A strict-correlation bound on the ground state of two electrons hopping on 5 sites in a row

A finite lattice model has two spin-½ electrons, at most two per site. The sites are at A 0, B 1, C 2, D 3, E 4. The softened Coulomb pair energy 120/√(r² + 2) is rounded to w = 69, 49, 36, 28 at distances r = 1, 2, 3, 4. A pair on one site has w = 85. An attraction −w to each of A and C (−85 on the site itself) gives the rounded site energies v = A −134, B −138, C −134, D −105, E −77. With n_i counting the particles on site i, the Hamiltonian is Ĥ = T + Σ v_i n_i + W, where W is the total repulsion and T hops with amplitude −t = −30 along the bonds AB, BC, CD, DE. E₀ is its lowest eigenvalue.

Bounds are rounded outwards (lower ones down, upper ones up). Gaps come from the printed numbers.

The pair energies are
   A  B  C  D  E
A 85 69 49 36 28
B    85 69 49 36
C       85 69 49
D          85 69
E             85

Upper bounds. Without hopping, the best configuration (list of occupied sites) is AC, with repulsion 49 and site energy −268, so E₀ ≤ −219. A trial vector from diagonalizing 25 states of least |S_z| gives E₀ ≤ −297.56, with ⟨n⟩ = A 0.42, B 0.72, C 0.62, D 0.22, E 0.03 (rounding makes them total 2.01). Gaps are relative to the 78.56 that hopping gains.

Lower bounds. For any potential u, Ĥ = (T + Σ (v_i + u_i) n_i) + (W − Σ u_i n_i). The first part describes free fermions, and is at least the sum of its lowest filled levels, which are rounded down here. The second is classical, and is at least its minimum over the 15 configurations.
1. Take u = 0. The filled levels sum to −2·182.26 = −364.52. The classical minimum is 28, at AE. So E₀ ≥ −336.52 (gap 50%).
2. Take u = −v, which leaves bare hopping. The filled levels sum to −2·51.97 = −103.94. The classical minimum is 49 − 268 = −219, at AC. So E₀ ≥ −322.94 (gap 32%).
3. Take the mean field of the trial occupations, Σ_{j≠i} w_ij ⟨n_j⟩ + 42.5⟨n_i⟩, rounded and shifted: u = (22, 29, 28, 20, 0). The filled levels sum to −2·155.69 = −311.38. The classical minimum is 36 − 42 = −6, at AD. So E₀ ≥ −317.38 (gap 25%).
4. Maximize over u, which is Kohn–Sham theory with the strictly correlated functional, and round: u = (23, 43, 33, 13, 0). The filled levels sum to −2·149.63 = −299.26. The classical minimum is 49 − 56 = −7, at AC (tied with BC, BD and BE). So E₀ ≥ −306.26 (gap 11%).

Before u is rounded, mixtures of the free ground states and of the classical minima share one density, A 0.38, B 0.62, C 0.66, D 0.29, E 0.05 (uncertified). The determinant of the filled levels is itself a trial state, with energy at most −294.2. The gap of 8.70 has two sources: the trial vector lies 2.14 above step 4's sum of levels and 6.56 above its classical minimum. Eight of the vector's likeliest configurations are
configuration | repulsion W | Σu | W − Σu above its minimum | probability
BC | 69 | 76 | 0 | 0.254
AC | 49 | 56 | 0 | 0.182
AB | 69 | 66 | 10 | 0.118
BB | 85 | 86 | 6 | 0.114
BD | 49 | 56 | 0 | 0.101
AD | 36 | 36 | 7 | 0.072
CC | 85 | 66 | 26 | 0.068
CD | 69 | 46 | 30 | 0.039

Changing the hopping, with u optimized anew and each gap relative to that hopping's gain:
t | E₀ ≥, with u = 0 | E₀ ≥, best u | E₀ ≤ | gap
1 | −249.0 | −219.372 | −219.187 | 98.9%
5 | −259.0 | −226.45 | −223.62 | 61%
15 | −288.9 | −256.39 | −249.86 | 21%
30 | −336.6 | −306.26 | −297.56 | 11%
50 | −402.3 | −373.91 | −363.93 | 6.9%
100 | −571.3 | −544.01 | −533.66 | 3.3%